Zero-range trimers of two identical ¹⁷⁴Yb bosons and one ¹⁶⁸Er atom

Two identical ¹⁷⁴Yb bosons and one ¹⁶⁸Er atom are at rest in the continuum, with orbital angular momentum L = 0. Units are such that ħ²/2m = 28/29 and 1. The ¹⁷⁴Yb–¹⁶⁸Er and ¹⁷⁴Yb–¹⁷⁴Yb pairs have zero-range s-wave forces, which act only while the third particle's wave number q is below Λ = 1. The scattering length is a₁ = −50, −100, −3000, ∞, 5000, 200 or 10 for the first, with a₂ = ∞. Enclose the trimers' energies E = −B.

Bounds and ranges are rounded outwards (lower ends down, upper ends up), with λ and each entry of Schur's maximum rounded up. Percentage excesses and successive ratios come from the printed bounds.

Counting levels. Below the dimer threshold, the number of levels under −B equals the number of eigenvalues above 1 of the Skorniakov–Ter-Martirosian kernel K(q, q′) on 0 < q < Λ (Birman–Schwinger). With k = ħ²/2m, a pair ij and its spectator l have kinetic energy κp² + νq², where κ = kᵢ + kⱼ and ν = kₗ + kᵢkⱼ/κ, and d(q) is the pair's inverse scattering amplitude. Passing a particle k from a pair κ to a pair κ′ contributes w/(π sin φ) times the Legendre function Q₀(z) = artanh(1/z), where sin φ = k/√(κκ′) and w counts the exchanges:
¹⁷⁴Yb–¹⁶⁸Er has κ = 57/29 and ν ≈ 1.457, so d₁(q) = √(0.7412q² + (29/57)B) − 1/a₁;
¹⁷⁴Yb–¹⁷⁴Yb has κ = 56/29 and ν = 43/29, so d₂(q) = √((43/56)q² + (29/56)B) − 1/a₂;
w = 1 and sin φ ≈ 0.5088 give K₁₁ ≈ 0.6256 Q₀[((57/29)q² + (57/29)q′² + B)/(2qq′)]/√(d₁(q) d₁(q′));
w = √2 and sin φ ≈ 0.4956 give K₁₂ ≈ 0.9083 Q₀[((56/29)q² + (57/29)q′² + B)/((56/29)qq′)]/√(d₁(q) d₂(q′)).
K is symmetric, and its other blocks vanish. These decimals are rounded, and everything is calculated from the unrounded κ, ν and sin φ.

Scale invariance. At B = 1/a = 0 and without the cut-off, each block multiplies q^(is − 1/2) by 2w sinh(φs)/[s sin 2φ cosh(πs/2)], with q measured in units of √κ. At s = 0 these form the matrix [1.2186, 1.7036; 1.7036, 0], whose top eigenvalue is at most λ = 2.419. It falls to 1 at s₀ ∈ [1.00629, 1.00630], so when every a is infinite there is an Efimov tower, with energy ratios tending to exp(2π/s₀) ≈ 515. Since Q₀ is positive and falls as B grows, Schur's test rules out levels below −B if d(q) ≥ λq√(ν/κ) for all q < Λ. Take a₁ = 200, where the threshold is at B ≈ 4.914×10⁻⁵. The worst q is Λ, so B ≤ max of κ(λΛ√(ν/κ) + 1/a)² − νΛ², that is of 7.11 and 7.20.

Sharper tests. A trace of K² or K⁴ below 1 also excludes levels. For two-sided bounds, K is interpolated at n Gauss points on each of about 5 panels (more at shallower depths). Analyticity bounds the error in the Hilbert–Schmidt norm by a δ ∝ 3⁻ⁿ, and no eigenvalue moves by more. For the lowest level:
test | B ≥ | B ≤ | its excess over the best lower bound | time
Schur's test | – | 7.20 | 11108% | <0.01 s
tr K² < 1 | – | 0.104 | 62% | 0.05 s
tr K⁴ < 1 | – | 0.0684 | 6.5% | 0.06 s
n = 7, δ ≈ 0.077 | 0.027 | 0.097 | 51% | 0.09 s
n = 10, δ ≈ 0.0028 | 0.0632 | 0.0653 | 1.6% | 0.07 s
n = 14, δ ≈ 3.5×10⁻⁵ | 0.064230 | 0.064255 | 0.020% | 0.1 s
n = 19, δ ≈ 1.4×10⁻⁷ | 0.06424238 | 0.06424263 | 0.00039% | 0.1 s
At that level K's largest eigenvalues in size are about 1.000, −0.494, 0.197, −0.097 and 0.038; all but the 1 are slack in the traces. The leading eigenvector is 67% ¹⁷⁴Yb–¹⁶⁸Er and 33% ¹⁷⁴Yb–¹⁷⁴Yb. As the depth below threshold shrinks, the three highest eigenvalues rise (uncertified; the trace runs over all, unrounded):
depth | first | second | third | tr K²
6 | 0.0542 | 0.00028 | 1.8×10⁻⁶ | 0.003665
0.6 | 0.4232 | 0.0275 | 0.00197 | 0.2239
0.06 | 1.016 | 0.2050 | 0.0406 | 1.338
0.006 | 1.470 | 0.5086 | 0.1614 | 3.038
0.0006 | 1.787 | 0.8427 | 0.3500 | 5.004
6×10⁻⁶ | 2.319 | 1.428 | 0.7401 | 9.635
6×10⁻⁸ | 2.625 | 1.599 | 0.8490 | 11.96

The spectrum, with n = 19 (14 for the last column) and up to five levels. Depths are measured from the threshold.
a₁ | threshold B | depths of the levels | any other is shallower than
−50 | 0 | [0.05290, 0.05291] | 1×10⁻⁹
−100 | 0 | [0.05729, 0.05730]; [4.709×10⁻⁸, 4.731×10⁻⁸] | 1×10⁻⁹
−3000 | 0 | [0.06172, 0.06173]; [0.0001106, 0.0001107]; [2.175×10⁻⁸, 2.176×10⁻⁸] | 1×10⁻⁹
∞ | 0 | [0.061878, 0.061879]; [0.00011772, 0.00011773]; [2.2864×10⁻⁷, 2.2866×10⁻⁷] | 1×10⁻⁹
5000 | 7.862×10⁻⁸ | [0.06197, 0.06198]; [0.0001219, 0.0001220]; [3.827×10⁻⁷, 3.828×10⁻⁷] | 1×10⁻⁹
200 | 4.914×10⁻⁵ | [0.06419, 0.06420]; [0.0002027, 0.0002028] | 5×10⁻⁹
10 | 0.01966 | [0.09913, 0.09914] | 2×10⁻⁶
At a = ∞ successive ratios lie in [525.5, 525.7] and [514.8, 515.0], against the limit of about 515.